Borromean windows of AABC and its parts, in barrier-ringed wells

Particles move in the three-dimensional continuum at zero total momentum, with H = Σkᵢpᵢ² + gΣxᵢⱼ v(rᵢⱼ), p = −i∇ and v(r) = −exp(−r²) + 0.3 exp(−(r/1.5)²). Here k = ħ²/2m is 1 for A, 1 for B and 1 for C, and x is 1 for AA, 1 for AB, 0.7 for AC and 0 for BC. Like particles are bosons. For AAB, AAC, ABC and AABC, numbered as written, bound the critical g above which H has negative spectrum. Which can be bound while none of their parts is?

Bounds are rounded outwards (lower ones down, upper ones up), which can only narrow a proved window. The table's ratios come from the printed bounds, and are also rounded outwards.

Counting nodes at zero energy shows that p² + gv first binds at g₀ ∈ [6.4118, 6.4119]. So a pair binds at g₀(kᵢ + kⱼ)/x, which is in [12.823, 12.824] for AA, [12.823, 12.824] for AB and [18.319, 18.320] for AC.
If the kinetic energy T is at least Σaᵢⱼpᵢⱼ², with each pᵢⱼ conjugate to rᵢⱼ, then H ≥ 0 for g ≤ g₀ min(a/x). The naive shares (kᵢ + kⱼ)/(number of bodies − 1) drop each pair's overall motion, and Hall and Post's (kᵢ + kⱼ)(mᵢ + mⱼ)/Σm do not. Better still, take a simplex with squared edges Dᵢⱼ, put (Dⱼₗ − Dᵢₗ)/2Dᵢⱼ of each spectator's pₗ into pᵢⱼ, match T whenever pᵢ = −pⱼ and the rest vanish, and tune D until a is nearly proportional to x. Shares and their equations are exact rationals, used unrounded, and decimals of a/x are rounded down. In the other direction, a trial state has negative energy above g = ⟨T⟩/⟨−Σxv⟩.

AAB. For AA and AB, the naive a/x = (1, 1) gives 6.411, and Hall and Post's (4/3, 4/3) gives 8.549. Edges D₁₂ = 1 and D₁₃ = 1 give p₁₂ = (p₁ − p₂)/2 and p₁₃ = (p₁ − p₃)/2. Matching needs
a₁₂ + (1/2) a₁₃ = 2
(1/4) a₁₂ + (5/4) a₁₃ = 2
so T = (4/3) p₁₂² + (4/3) (p₁₃² + p₂₃²). Now a/x ≥ (4/3, 4/3), and nothing binds up to 8.549.

AAC. For AA and AC, the naive a/x = (1, 10/7) gives 6.411, and Hall and Post's (4/3, 40/21) gives 8.549. Edges D₁₂ = 7 and D₁₃ = 9 give p₁₂ = (p₁ − p₂)/2 and p₁₃ = (p₁ − p₃)/2 + (1/9)p₂. Matching needs
a₁₂ + (49/162) a₁₃ = 2
(1/4) a₁₂ + (445/324) a₁₃ = 2
so T = (1388/841) p₁₂² + (972/841) (p₁₃² + p₂₃²). Now a/x ≥ (1.650, 1.651), and nothing binds up to 10.579.

ABC. For AB and AC, the naive a/x = (1, 10/7) gives 6.411, and Hall and Post's (4/3, 40/21) gives 8.549. Better, C's motion relative to AB has the kinetic coefficient 3/2, which its own pairs can share, and that holds them unbound up to g₀ × (3/2)/0.7 ≥ 13.739. So AB's bound, 12.823, applies to ABC too.

AABC. For AA, AB and AC, the naive a/x = (2/3, 2/3, 20/21) gives 4.274, and Hall and Post's (1, 1, 10/7) gives 6.411. Edges D₁₂ = 33, D₁₃ = 34, D₁₄ = 70 and D₃₄ = 75 give p₁₂ = (p₁ − p₂)/2, p₁₃ = (p₁ − p₃)/2 + (1/68)p₂ + (5/68)p₄, p₁₄ = (p₁ − p₄)/2 + (37/140)p₂ + (41/140)p₃ and p₃₄ = (p₃ − p₄)/2 + (6/25)(p₁ + p₂). Matching needs
a₁₂ + 0.4710 a₁₃ + 0.1111 a₁₄ ≈ 2
(1/4) a₁₂ + 1.2649 a₁₃ + 0.0437 a₁₄ + 0.0676 a₃₄ ≈ 2
(1/4) a₁₂ + 0.1853 a₁₃ + 1.5841 a₁₄ + 0.5476 a₃₄ ≈ 2
0.6579 a₁₃ + 1.2572 a₁₄ + a₃₄ ≈ 2
so T ≈ 1.290 p₁₂² + 1.294 (p₁₃² + p₂₃²) + 0.9029 (p₁₄² + p₂₄²) + 0.01345 p₃₄². Now a/x ≥ (1.290, 1.294, 1.289), and nothing binds up to 8.264.

Sums of correlated Gaussians (their number and time in brackets) give upper bounds. A cluster also has negative spectrum once any part of it does, which gives the better upper bound 12.824 for ABC (from AB). The last column is the critical g relative to the g at which one of the cluster's pairs first binds, so it is at most 1.
cluster | critical g ≥ | ≤, small basis | ≤, large basis | ratio
AAB | 8.549 | 9.820 (8, 0.2 s) | 9.806 (32, 1.5 s) | [0.666, 0.765]
AAC | 10.579 | 12.119 (8, 0.2 s) | 12.089 (32, 1.6 s) | [0.824, 0.943]
ABC | 12.823 | 12.927 (8, 0.1 s) | 12.834 (32, 1.1 s) | [0.999, 1.000]
AABC | 8.264 | 9.774 (10, 0.5 s) | 9.727 (48, 6.7 s) | [0.644, 0.759]
AAB is bound with no bound part for 9.806 < g ≤ 12.823. AAC is bound with no bound part for 12.089 < g ≤ 12.823. ABC has exactly the critical g of AB, and so no window. AABC has negative spectrum before any pair does, but AAB is only excluded up to 8.549, so which of them binds first is undecided.